Ground state of a quantum graph with two independent loops and five Dirichlet ends

The wires are AB, BD, CF, CI, DG, EI, GO of length 1; BE, GH, DO, EO, FO of length 2; BC, FI, BO of length 3. On each, the Hamiltonian is −d²/dx². At an end marked O, ψ = 0. At the vertices A to I, ψ is continuous and its outgoing slopes add up to zero. Bound the lowest level λ₁.

Bounds are rounded outwards (lower ones down, upper ones up), and the tabulated energies are rounded up. Gaps come from the printed bounds.

The total length is 26, and cutting AB or GH would isolate a part from O, so rearrangement onto an interval with one free end gives λ₁ ≥ π²/2704 ≥ 0.00365.

The torsion function w solves −w″ = 1. Its vertex values, named after the vertices, obey Σ(own − neighbour's)/ℓ = Σℓ/2, summed over a vertex's wires, of lengths ℓ:

2A − 2B = 1
−6A + 19B − 2C − 6D − 3E = 30
−2B + 14C − 6F − 6I = 15
−2B + 5D − 2G = 4
−B + 4E − 2I = 5
−6C + 11F − 2I = 18
−2D + 5G − H = 4
−G + H = 2
−6C − 6E − 2F + 14I = 15

So (A, B, C, D, E, F, G, H, I) = (3372, 3204, 3954, 2190, 3172, 3416, 1599, 2271, 3902)/336.

wire | ℓ | w, with x from the first end | maximum | ∫w | ∫w²
AB | 1 | 281/28 − x²/2 | 281/28 at A | 9.87 | 97.4
BC | 3 | 267/28 + 377x/168 − x²/2 | 12.05 at x = 377/168 | 34.21 | 391.6
BD | 1 | 267/28 − 141x/56 − x²/2 | 267/28 at B | 8.11 | 66.5
BE | 2 | 267/28 + 20x/21 − x²/2 | 9.989 at x = 20/21 | 275/14 | 193.0
CF | 1 | 659/56 − 185x/168 − x²/2 | 11.77 at C | 11.05 | 122.3
CI | 1 | 659/56 + 29x/84 − x²/2 | 11.83 at x = 29/84 | 11.77 | 138.6
DG | 1 | 365/56 − 141x/112 − x²/2 | 6.518 at D | 5.72 | 33.0
EI | 1 | 793/84 + 449x/168 − x²/2 | 11.61 at I | 10.61 | 113.0
FI | 3 | 61/6 + 111x/56 − x²/2 | 12.131 at x = 111/56 | 34.92 | 407.3
GH | 2 | 533/112 + 2x − x²/2 | 6.759 at H | 12.18 | 74.9
BO | 3 | 267/28 − 47x/28 − x²/2 | 267/28 at B | 16.55 | 114.4
DO | 2 | 365/56 − 253x/112 − x²/2 | 6.518 at D | 7.18 | 32.9
EO | 2 | 793/84 − 625x/168 − x²/2 | 9.440 at E | 283/28 | 66.0
FO | 2 | 61/6 − 49x/12 − x²/2 | 61/6 at F | 65/6 | 76.0
GO | 1 | 533/112 − 477x/112 − x²/2 | 4.759 at G | 2.46 | 8.0

For a positive function, the least value of −w″/w is a lower bound (Barta), so λ₁ ≥ 1/max w ≥ 0.08243. As a trial state, w gives λ₁ ≤ ∫w/∫w² ≈ 205.2/1935, at most 0.1061.

Grounding one more vertex (ψ = 0 there) gives a lowest level of at most λ₂. The new torsion function peaks at 10.21 for A, 8.048 for B, 6.130 for C, 10.53 for D, 7.226 for E, 7.421 for F, 11.52 for G, 11.91 for H and 6.344 for I. With C grounded it has A = 2881/470, B = 1323/235, D = 4291/940, E = 401/94, F = 522/235, G = 7111/1880, H = 10871/1880, I = 756/235 and peaks at A, so Barta gives λ₂ ≥ 0.163.

With more digits, the energy of w is 205.23/1934.9 ≈ 0.10607, and its variance is 26/1934.9 − 0.10607² ≈ 0.00219. Temple's bound is 0.10607 − 0.00219/(0.163 − 0.10607), so λ₁ ≥ 0.0676, no better than Barta's 0.08243. Each further step solves −v″ = w and replaces w by v. The table gives its energy and variance, and Temple's bound both with λ₂ ≥ 0.163 and with λ₂ ≥ 0.28, which an exact count of levels proves.

step | upper | variance | lower, with 0.163 | with 0.28 | smaller gap/upper | time so far
1 | 0.10607 | 0.00219 | 0.0676 | 0.0934 | 12% | <1 ms
2 | 0.103101 | 6.72×10⁻⁵ | 0.10197 | 0.10272 | 0.37% | 2 ms
3 | 0.102795 | 8.4×10⁻⁶ | 0.102655 | 0.102747 | 0.047% | 4 ms
4 | 0.10275391 | 1.11×10⁻⁶ | 0.1027354 | 0.1027476 | 0.0061% | 6 ms